Two-electron density-matrix bounds for cyclobutanone (C₄H₆O), (12e, 12o)

The model geometry is C2v, with these bond lengths in Å: C1–O 1.20; C1–C2, C1–C4 1.51; C2–C3, C3–C4 1.54; C2–H1, C2–H2, C4–H5, C4–H6 1.09; C3–H3, C3–H4 1.09. Angles: C4–C3–C2 90°, H3–C3–C2 114°, H1–C2–C3 116°. Dihedrals: H1–C2–C3–C4 116°, C4–C3–C2–C1 0°, O–C1–C2–C3 180°, H3–C3–C2–C1 about 116°. H is the Coulomb Hamiltonian of 12 electrons in the 12 natural orbitals of a ¹A₁ CASSCF/def2-SVP solution, with 13 inner orbitals (8 a₁, 1 b₁, 4 b₂) kept full. This finite model is defined by its integrals in double precision, and its lower bounds say nothing about the continuum.

Orbitals (C2v labels; main atomic weights):
1 (a₁): σ(C–H); H1/H2/H5/H6 1s 45%, C2/C4 2p 30%
2 (b₂): σ(C–H); H1/H2/H5/H6 1s 46%, C2/C4 2p 36%
3 (b₁): σ(C–H); C2/C4 2p 55%, H1/H2/H5/H6 1s 39%
4 (a₁): σ(C1–O); O 2p 62%, C1 2p 24%
5 (a₂): σ(C–H); C2/C4 2p 56%, H1/H2/H5/H6 1s 44%
6 (b₁): π(C1–O); O 2p 66%, C1 2p 32%
7 (b₁): π*(C1–O); C1 2p 58%, O 2p 33%
8 (a₁): σ*(C1–O); C1 2p 25%, C1 2s 24%, O 2p 20%
9 (a₂): σ*(C–H); H1/H2/H5/H6 1s 54%, C2/C4 2p 42%
10 (a₁): σ*(C–H); H1/H2/H5/H6 1s 48%, C2/C4 2s 26%
11 (b₂): σ*(C–H); H1/H2/H5/H6 1s 51%, C2/C4 2s 23%
12 (b₁): σ*(C–H); H1/H2/H5/H6 1s 53%, C2/C4 2p 39%

The determinant Φ with occupations |222222000000⟩ lies at −229.6198 hartree. E is H's lowest singlet eigenvalue, in millihartree (mEh) from there, and −E will be called the correlation energy. How closely does each positivity condition bound E, and what does it forbid?

Energy bounds are rounded outwards (lower ones down, upper ones up). The gaps and percentages that follow come from the printed numbers, and are rounded down where marked ≥.

⟨H⟩ is linear in the one- and two-electron density matrices (the moments), so its minimum under conditions that every state obeys is a lower bound, here certified in interval arithmetic. The minimizing moments are called the optimum. With annihilators a, occupations n = a†a and their total N, ⟨B†B⟩ ≥ 0 for any linear combination B of monomials aa (D), a†a† (Q) or a†a (G). For aaa (T1) or a†aa (T2), the three-electron terms cancel in ⟨B†B + BB†⟩ ≥ 0. The moments are spin-invariant, and obey the sum rules ⟨X(N − 12)⟩ = ⟨XS_z⟩ = 0 for X = 1 or a†a. So the 12 electrons form 21 singlet and 45 triplet pairs, as do the 12 holes. The 1,446 distinct moments fill blocks of these sizes.
operators | A₁ | A₂ | B₁ | B₂
D, Q, spin 0 | 26 | 16 | 20 | 16
D, Q, spin 1 | 14 | 16 | 20 | 16
G, spin 0 | 40 | 32 | 40 | 32
G, spin 1 | 40 | 32 | 40 | 32
T1, spin 1/2 | 148 | 138 | 148 | 138
T1, spin 3/2 | 52 | 58 | 52 | 58
T2, spin 1/2 | 448 | 416 | 448 | 416
T2, spin 3/2 | 200 | 196 | 200 | 196

H couples Φ by V = 180 mEh to a function with occupations |222220200000⟩ that lies Δ = 947 above it, so those two alone reach about Δ/2 − √(V² + Δ²/4) = −33. Full CI (57,008 ¹A₁ functions) gives a state Ψ with the leading weights |222222000000⟩ 0.926, |222220200000⟩ 0.023, |222121110000⟩ 0.0093, |221212001001⟩ 0.0040, |112222000110⟩ 0.0033, |222022020000⟩ 0.0031 and occupations 1.983, 1.983, 1.981, 1.981, 1.980, 1.940, 0.060, 0.019, 0.018, 0.018, 0.018, 0.018. Ψ proves E ≤ −140.0183 and is numerically exact, so a lower bound's gap to that is its own slack. Among cheaper upper bounds, CISD (193 functions) gives −132.1, CISDT (1,523 functions) gives −132.4 and CISDTQ (7,174 functions) gives −139.80.

In the ladder, Pauli caps each spin orbital at one electron. An eigenvalue is the least value of a condition's mean square over B with coefficients of norm 1, and the last column has those below −10⁻⁵ of the next two conditions, at each optimum.
conditions | E ≥ | gap | gap over −E | seconds | eigenvalues
D | −9807 | 9666.9817 | 6904% | 1 | Q −5.0, G −30
D+Pauli | −7181 | 7040.9817 | 5029% | 0.9 | Q −1.0, G −8.0
DQ | −1660 | 1519.9817 | 1086% | 1 | G −5.0, T1 −0.50
DG | −149.24 | 9.2217 | 6.6% | 1.5 | Q −0.027, T1 −0.027
DQG | −146.23 | 6.2117 | 4.4% | 1.6 | T1 −0.0064, T2 −0.016
DQG+T1 | −141.760 | 1.7417 | 1.2% | 4.7 | T2 −0.0039
DQG+T2 | −140.1633 | 0.1450 | 0.10% | 48 | T1 −0.00001
DQG+T1+T2 | −140.1599 | 0.1416 | 0.10% | 64 | –

D alone lets orbital 1 [σ(C–H)] hold 5.78 electrons, and Pauli closes 27% of the D gap.

The D+Pauli optimum violates Q, for example on orbitals 1, 5 [σ(C–H)]. For B = a†₁↑a†₅↑, B†B = (1−n₁↑)(1−n₅↑) = 1 − n₁↑ − n₅↑ + n₁↑n₅↑ has the rounded mean 0.000 in Ψ, but −0.943 in that optimum. In all, Q closes 78% of the D+Pauli gap. Imposing this inequality alone gives E ≥ −7147, or 0.6% of the gain from Q. All of Q on these 2 orbitals gives E ≥ −7131, or 0.9% of that gain.

The DQ optimum violates G, for example on orbitals 5 [σ(C–H)] and 8 [σ*(C1–O)]. For B = a†₅↑a₈↓, B†B = (1−n₅↑)n₈↓ = n₈↓ − n₅↑n₈↓ has the rounded mean 0.000 in Ψ, but −0.519 in that optimum. In all, G closes 99.6% of the DQ gap. Imposing this inequality alone gains next to nothing. All of G on these 2 orbitals gains next to nothing.

The DG optimum violates Q, for example on orbitals 1 [σ(C–H)], 6 [π(C1–O)] and 7 [π*(C1–O)]. Take B₁ = a†₆↑a†₇↓ and B₂ = a†₁↑a†₁↓.
rounded mean of | Ψ | DG
B₁†B₁ = (1−n₆↑)(1−n₇↓) = 1 − n₆↑ − n₇↓ + n₆↑n₇↓ | 0.005 | 0.005
B₂†B₂ = (1−n₁↑)(1−n₁↓) = 1 − n₁↑ − n₁↓ + n₁↑n₁↓ | 0.002 | 0.003
B₁†B₂ = a₇↓a₆↑a†₁↑a†₁↓ = a†₁↑a†₁↓a₇↓a₆↑ | 0.000 | −0.009
In the last column the cross term's size exceeds the Cauchy–Schwarz limit √(0.005×0.003) = 0.004. For B = B₁ + B₂, ⟨B†B⟩ = 0.005 + 0.003 − 2×0.009 = −0.010, against 0.007 in Ψ. In all, Q closes 33% of the DG gap. Imposing this 2×2 block alone gains next to nothing. All of Q on these 3 orbitals gives E ≥ −149.20, or 1.3% of the gain from Q.

The DQG optimum violates T1, for example on orbitals 3 [σ(C–H)], 6 [π(C1–O)] and 7 [π*(C1–O)]. Take B₁ = a₆↓a₆↑a₃↑ and B₂ = a₇↓a₇↑a₃↑ (braces are anticommutators).
rounded mean of | Ψ | DQG
{B₁†, B₁} = n₃↑n₆↑n₆↓ + (1−n₃↑)(1−n₆↑)(1−n₆↓) = 1 − n₃↑ − n₆↑ − n₆↓ + n₃↑n₆↑ + n₃↑n₆↓ + n₆↑n₆↓ | 0.9555 | 0.9644
{B₂†, B₂} = n₃↑n₇↑n₇↓ + (1−n₃↑)(1−n₇↑)(1−n₇↓) | 0.0328 | 0.0229
{B₁†, B₂} = [n₃↑ + (1−n₃↑)]a†₆↑a†₆↓a₇↓a₇↑ = a†₆↑a†₆↓a₇↓a₇↑ | −0.1520 | −0.1568
In the last column the cross term's size exceeds the Cauchy–Schwarz limit √(0.9644×0.0229) = 0.1486. For B = B₁ + 6B₂, ⟨B†B + BB†⟩ = 0.9644 + 36×0.0229 − 12×0.1568 = −0.0928, against 0.3123 in Ψ. In all, T1 closes 72% of the DQG gap. Imposing this 2×2 block alone gains next to nothing. All of T1 on these 3 orbitals gives E ≥ −146.04, or 4.3% of the gain from T1.

The DQG optimum violates T2, for example on orbitals 4 [σ(C1–O)], 6 [π(C1–O)], 7 [π*(C1–O)], 8 [σ*(C1–O)] and 10 [σ*(C–H)]. Take B₁ = a†₆↓a₁₀↑a₈↑ and B₂ = a†₇↓a₁₀↑a₄↑.
rounded mean of | Ψ | DQG
{B₁†, B₁} = (1−n₆↓)n₈↑n₁₀↑ + n₆↓(1−n₈↑)(1−n₁₀↑) = n₆↓ − n₆↓n₈↑ − n₆↓n₁₀↑ + n₈↑n₁₀↑ | 0.9554 | 0.9651
{B₂†, B₂} = n₄↑(1−n₇↓)n₁₀↑ + (1−n₄↑)n₇↓(1−n₁₀↑) | 0.0116 | 0.0015
{B₁†, B₂} = [n₁₀↑ + (1−n₁₀↑)]a†₇↓a†₈↑a₆↓a₄↑ = a†₇↓a†₈↑a₆↓a₄↑ | 0.0557 | 0.0593
In the last column the cross term's size exceeds the Cauchy–Schwarz limit √(0.9651×0.0015) = 0.0380. For B = B₁ − 12B₂, ⟨B†B + BB†⟩ = 0.9651 + 144×0.0015 − 24×0.0593 = −0.2421, against 1.2890 in Ψ. In all, T2 closes 98% of the DQG gap. Imposing this 2×2 block alone gains next to nothing. All of T2 on these 5 orbitals gives E ≥ −145.19, or 17% of the gain from T2.

T2 closes 92% of the DQG+T1 gap. Its eigenvalue −0.0039 at that optimum belongs to B = 0.38 n₇↑a₆↑ + 0.33 a†₈↑a₇↑a₄↑ − 0.32 n₆↓a₆↑ + 0.30 n₇↓a₆↑ + 0.22 a†₈↓a₇↑a₄↓ + …

The optima's moments, here and above, are uncertified. In this selection, n with no arrow counts both spins, and S is an orbital's spin.
rounded mean of | Ψ | DQG+T1+T2 | DQG+T1 | DQG | DQ
n₁ | 1.983 | 1.983 | 1.984 | 1.982 | 1.000
n₂ | 1.983 | 1.983 | 1.982 | 1.981 | 1.000
n₃, n₄ | 1.981 | 1.981 | 1.980 | 1.979 | 1.000
n₅ | 1.980 | 1.980 | 1.979 | 1.979 | 1.000
n₆ | 1.940 | 1.940 | 1.939 | 1.935 | 1.000
n₇ | 0.060 | 0.060 | 0.062 | 0.066 | 1.000
n₈ | 0.019 | 0.020 | 0.020 | 0.020 | 1.000
n₉ | 0.018 | 0.018 | 0.019 | 0.020 | 1.000
n₁₀ | 0.018 | 0.018 | 0.019 | 0.019 | 1.000
n₁₁ | 0.018 | 0.018 | 0.018 | 0.019 | 1.000
n₁₂ | 0.018 | 0.018 | 0.018 | 0.020 | 1.000
a†₇↑a†₇↓a₆↓a₆↑ | −0.152 | −0.152 | −0.154 | −0.157 | 0.000
a†₈↑a†₈↓a₄↓a₄↑ | −0.058 | −0.059 | −0.059 | −0.062 | −0.003
a†₉↑a†₉↓a₅↓a₅↑ | −0.035 | −0.035 | −0.035 | −0.036 | −0.075
S₆·S₇ | −0.007 | −0.007 | −0.007 | −0.005 | −0.010
S₄·S₈ | −0.006 | −0.006 | −0.007 | −0.007 | −0.010

So −140.1599 ≤ E ≤ −140.0183. CISD provably holds at least 132.1/146.23 ≥ 90.3% of the correlation energy by DQG, and 132.1/140.1599 ≥ 94.2% by DQG+T1+T2.